Contact forces on a line: energy bounds for AABB and AAABB with masses 1 : 1

Particles on a continuous line, at zero total momentum, have H = Σpᵢ²/2mᵢ − Σgᵢⱼ δ(xᵢ − xⱼ), with ħ = 1, masses m_A = 1 and m_B = 1, and couplings g_AA = 0, g_AB = 1 and g_BB = −1. Like particles are bosons. Bound the bottom E of the spectrum of AABB and AAABB, and test its stability.

Bounds given as decimals are rounded outwards (lower ones down, upper ones up), and decimal values of ε down. Percentages come from the printed numbers.

Pairs. If the kinetic energy is shared out as Σaᵢⱼpᵢⱼ², with pᵢⱼ conjugate to xᵢ − xⱼ, each attractive pair contributes at least −g²/4a. With μ the reduced mass, the naive a = 1/[2μ(N − 1)], for N particles, drops the pairs' overall motion, and Hall and Post's a = (mᵢ + mⱼ)/(2μΣm) does not. Their optimized version also mixes spectators' momenta into each pᵢⱼ (particles are numbered alphabetically). Percentages are gaps to the best upper bound, relative to its size.
For AABB, the attractive pairs AB get a = 1/3 and E ≥ 4 × (−3/4) = −3 (234%), or a = 1/2 and E ≥ 4 × (−1/2) = −2 (123%). With p₁₃ = (p₁ − p₃)/2 − (3/35)p₂ + (3/35)p₄, the shares can be a = 0.72829, rounded down, and E ≥ −1.3731 (53%).
For AAABB, the attractive pairs AB get a = 1/4 and E ≥ 6 × (−1) = −6 (280%), or a = 2/5 and E ≥ 6 × (−5/8) = −15/4 (137%). With p₁₄ = (p₁ − p₄)/2 − (39/314)(p₂ + p₃) + (3/314)p₅, the shares can be a = 0.6412, rounded down, and E ≥ −2.340 (48%).

Orderings. Cut space into the orderings of the particles, and split each contact's g into shares y and y′ for the two orderings that meet there. In one ordering, give the particles numbers u that step up by y from left to right. Completing the squares |∂ᵢΨ + 2mᵢuᵢΨ|², with Σmu shifted to 0, absorbs those shares and leaves the energy ε = −2[Σmu² − (Σmu)²/Σm], so E ≥ min ε. One choice is y = g/2. Another is Barta's, 2mᵢuᵢ = −∂ᵢ ln ψ for ψ = exp(−Σκᵢⱼ|xᵢ − xⱼ|) with κ = μg, and then ε is ψ's local energy. Mirror images are counted together.
For AABB, κ = 0 (AA), 1/2 (AB) and −1/2 (BB).
ordering | ε for y = g/2 | 2mu from ψ | its ε
AABB | −3/8 | −1, −1, 3/2, 1/2 | −9/4
ABAB | −5/2 | −1, 1/2, 0, 1/2 | −3/4
ABBA | −1/2 | −1, 1/2, −1/2, 1 | −5/4
BAAB | −1 | −1/2, 0, 0, 1/2 | −1/4
Halving is limited by ABAB, where u = (0, 1/2, 1, 3/2) and E ≥ −2[7/2 − 3²/4] = −5/2 (179%). Barta's choice is limited by AABB, and gives E ≥ −9/4 (151%).
For AAABB, κ = 0 (AA), 1/2 (AB) and −1/2 (BB).
ordering | ε for y = g/2 | 2mu from ψ | its ε
AAABB | −2/5 | −1, −1, −1, 2, 1 | −4
AABAB | −17/5 | −1, −1, 1, 0, 1 | −2
AABBA | −3/5 | −1, −1, 1, 0, 1 | −2
ABAAB | −13/5 | −1, 0, 0, 0, 1 | −1
ABABA | −5 | −1, 0, 0, 0, 1 | −1
BAAAB | −1 | −1, 0, 0, 0, 1 | −1
Halving is limited by ABABA, where u = (0, 1/2, 1, 3/2, 2) and E ≥ −2[15/2 − 5²/5] = −5 (216%). Barta's choice is limited by AAABB, and gives E ≥ −4 (153%).

Best shares. Maximizing min ε, with y + y′ ≥ g at each contact, is a convex problem, whose solution is rounded here. The last column compares its multipliers with the orderings' probabilities in the best one-term trial state, each rounded so that they add up to 1. For AABB:
ordering | y | ε | probability
AABB | 0, 0.85, −0.5 | −0.9700 | 0.311 / 0.177
ABAB | 0.5, 0.15, 0.32 | −0.9796 | 0.336 / 0.404
ABBA | 0.68, −0.5, 0.68 | −0.9896 | 0.173 / 0.154
BAAB | 0.5, 0, 0.5 | −1.0000 | 0.180 / 0.265
So E ≥ −1.0000, and with six decimals in y, E ≥ −0.9820 (9.4%, 0.05 s).
For AAABB:
ordering | y | ε | probability
AAABB | 0, 0, 1.02, −0.5 | −1.673 | 0.159 / 0.091
AABAB | 0, 0.67, −0.02, 0.38 | −1.656 | 0.196 / 0.181
AABBA | 0, 0.84, −0.5, 0.62 | −1.654 | 0.207 / 0.199
ABAAB | 0.36, 0.33, 0, 0.54 | −1.662 | 0.223 / 0.264
ABABA | 0.46, 0.16, 0.16, 0.46 | −1.640 | 0.113 / 0.145
BAAAB | 0.64, 0, 0, 0.64 | −1.639 | 0.102 / 0.120
So E ≥ −1.673, and with six decimals in y, E ≥ −1.656 (4.8%, 0.03 s).

Upper bounds. The state exp(−Σ c × gap between neighbours) is continuous if each rate c depends only on the two groups that the gap separates, and an ordering then has weight Π1/c, as does its mirror image.
For AABB, ψ has c = 1 (A|ABB), 1/2 (B|AAB), 2 (AA|BB) and 1/2 (AB|AB), and the weighted mean of its ε gives E ≤ −3/4. Rates (0.96, 0.73, 1.8, 0.79) give −0.8706, and a sum of six such terms gives −0.8973 (2.1 s).
For AAABB, ψ has c = 1 (A|AABB), 1 (B|AAAB), 2 (AA|ABB), 1 (AB|AAB) and 3 (BB|AAA), and the weighted mean of its ε gives E ≤ −28/19. Rates (1, 1.1, 1.9, 1.3, 2.6) give −1.551, and a sum of six such terms gives −1.580 (3.1 s).

Result. The same method bounds the fragments, whose energies are the break-up thresholds. For AABB, −0.9820 ≤ E ≤ −0.8973. The thresholds obey E(AAB) ≥ −0.5359, E(AB) + E(AB) ≥ −0.5000, E(ABB) ≥ −0.4445 and E(BB) + E(AA) ≥ 0, so AABB is stable by at least 0.36. For AAABB, −1.656 ≤ E ≤ −1.580. The thresholds obey E(AABB) ≥ −0.982, E(AAAB) ≥ −0.844, E(AAB) + E(AB) ≥ −0.786 and E(ABB) + E(AA) ≥ −0.445, and the rest are no lower than the last, so AAABB is stable by at least 0.59.